The band edge of a layered potential

(a) A particle on the line has H = −d²/dx² + V (ħ²/2m = 1). V is periodic, and each period has layers of widths w = (1, 1, 1/2, 1/2, 1/2) and heights h = (0, 2, 1, 16, 1). Enclose the bottom E₀ of the spectrum.
(b) As in (a), with h = (0, 4, 1, 16, 1).
(c) As in (a), with h = (0, 10, 1, 16, 1).

Bounds are rounded outwards (lower ones down, upper ones up), the free gap is rounded down, and the rank-one test's sum is rounded up. Percentages come from the rounded numbers as printed.

(a) The bottom belongs to a periodic function, and H ≥ V + W′ − W² for any W. The mean of V is μ = (2 + 1/2 + 8 + 1/2)/(7/2) = 22/7, an upper bound. With W′ = μ − V, W passes the interfaces at 0, 22/7, 30/7, 75/14, −15/14, 0 plus a constant, so centring it gives E₀ ≥ 22/7 − (45/14)² = −1409/196 > −7.19, no better than min V.

On one period −d²/dx² ≥ Δ(1 − |1⟩⟨1|), with Δ ≤ 4π²/(Σw)², the free gap, and |1⟩ the normalized constant. By Cauchy–Schwarz, H ≥ E if E < Δ and Σw/(h + Δ − E) ≤ Σw/Δ. Here 16π²/49 > 16/5 = Δ, and E = 9/8 passes the rank-one test: 40/83 + 40/163 + 20/123 + 20/723 + 20/123 ≤ 1.081 ≤ 35/32. So E₀ ≥ 9/8 > 1.12.

For an upper bound let g be periodic with mean zero and g″ = V − μ, so that ∫Vg = −∫g′². At depth t in each layer, the first-order correction is
  g = 3/14 + 17t/7 − 11t²/7: ∫g′² = 229/147, ∫g² = 2627/2940
  g = 15/14 − 5t/7 − 4t²/7: ∫g′² = 37/21, ∫g² = 1217/2940
  g = −3/14 − 13t/7 − 15t²/14: ∫g′² = 163/56, ∫g² = 6673/18816
  g = −79/56 − 41t/14 + 45t²/7: ∫g′² = 691/392, ∫g² = 499/384
  g = −71/56 + 7t/2 − 15t²/14: ∫g′² = 1741/392, ∫g² = 559/2688
In all ∫g′² = 2089/168, ∫g² = 42599/13440 and ∫(V − μ)g² = 9581/784. So 1 + (1/2)g gives E₀ ≤ 22/7 + (−2089/224 + 9581/3136)/(7/2 + 42599/53760) < 1.69.

So 1.12 ≤ E₀ ≤ 1.69, a gap of 36% of the depth below V's mean (1.59). Numerically (uncertified) E₀ ≈ 1.549. On the same scale the lower bounds −7.19 and 1.12 miss it by 550% and 27%, and the upper bounds 3.15 and 1.69 by 101% and 8.9%.

(b) The mean of V is μ = (4 + 1/2 + 8 + 1/2)/(7/2) = 26/7, an upper bound. With W′ = μ − V, W passes the interfaces at 0, 26/7, 24/7, 67/14, −19/14, 0 plus a constant, so centring it gives E₀ ≥ 26/7 − (43/14)² = −1121/196 > −5.72, no better than min V.

Here 16π²/49 > 16/5 = Δ, and E = 4/3 passes the rank-one test: 15/28 + 15/88 + 15/86 + 15/536 + 15/86 ≤ 1.083 ≤ 35/32. So E₀ ≥ 4/3 > 1.33.

At depth t in each layer, the first-order correction is
  g = 13/28 + 16t/7 − 13t²/7: ∫g′² = 4/3, ∫g² = 11887/11760
  g = 25/28 − 10t/7 + t²/7: ∫g′² = 244/147, ∫g² = 741/3920
  g = −11/28 − 8t/7 − 19t²/14: ∫g′² = 2041/1176, ∫g² = 10921/31360
  g = −73/56 − 5t/2 + 43t²/7: ∫g′² = 2041/1176, ∫g² = 31781/31360
  g = −57/56 + 51t/14 − 19t²/14: ∫g′² = 751/168, ∫g² = 3641/31360
In all ∫g′² = 1837/168, ∫g² = 5141/1920 and ∫(V − μ)g² = 12583/1680. So 1 + (1/2)g gives E₀ ≤ 26/7 + (−1837/224 + 12583/6720)/(7/2 + 5141/7680) < 2.20.

So 1.33 ≤ E₀ ≤ 2.20, a gap of 49% of the depth below V's mean (1.76). Numerically (uncertified) E₀ ≈ 1.950. On the same scale the lower bounds −5.72 and 1.33 miss it by 436% and 35%, and the upper bounds 3.72 and 2.20 by 101% and 14%.

(c) The mean of V is μ = (10 + 1/2 + 8 + 1/2)/(7/2) = 38/7, an upper bound. With W′ = μ − V, W passes the interfaces at 0, 38/7, 6/7, 43/14, −31/14, 0 plus a constant, so centring it gives E₀ ≥ 38/7 − (107/28)² = −7193/784 > −9.18, no better than min V.

Here 16π²/49 > 16/5 = Δ, and E = 3/2 passes the rank-one test: 10/17 + 10/117 + 5/27 + 5/177 + 5/27 ≤ 1.073 ≤ 35/32. So E₀ ≥ 3/2 = 1.5.

At depth t in each layer, the first-order correction is
  g = 17/14 + 13t/7 − 19t²/7: ∫g′² = 67/21, ∫g² = 4807/2940
  g = 5/14 − 25t/7 + 16t²/7: ∫g′² = 499/147, ∫g² = 599/980
  g = −13/14 + t − 31t²/14: ∫g′² = 247/1176, ∫g² = 239/640
  g = −55/56 − 17t/14 + 37t²/7: ∫g′² = 367/168, ∫g² = 12021/31360
  g = −15/56 + 57t/14 − 31t²/14: ∫g′² = 5407/1176, ∫g² = 7911/31360
In all ∫g′² = 2281/168, ∫g² = 43751/13440 and ∫(V − μ)g² = −56453/11760. So 1 + (2/3)g gives E₀ ≤ 38/7 + (−2281/189 − 56453/26460)/(7/2 + 43751/30240) < 2.56.

So 1.50 ≤ E₀ ≤ 2.56, a gap of 36% of the depth below V's mean (2.98). Numerically (uncertified) E₀ ≈ 2.448. On the same scale the lower bounds −9.18 and 1.50 miss it by 390% and 32%, and the upper bounds 5.43 and 2.56 by 100% and 3.8%.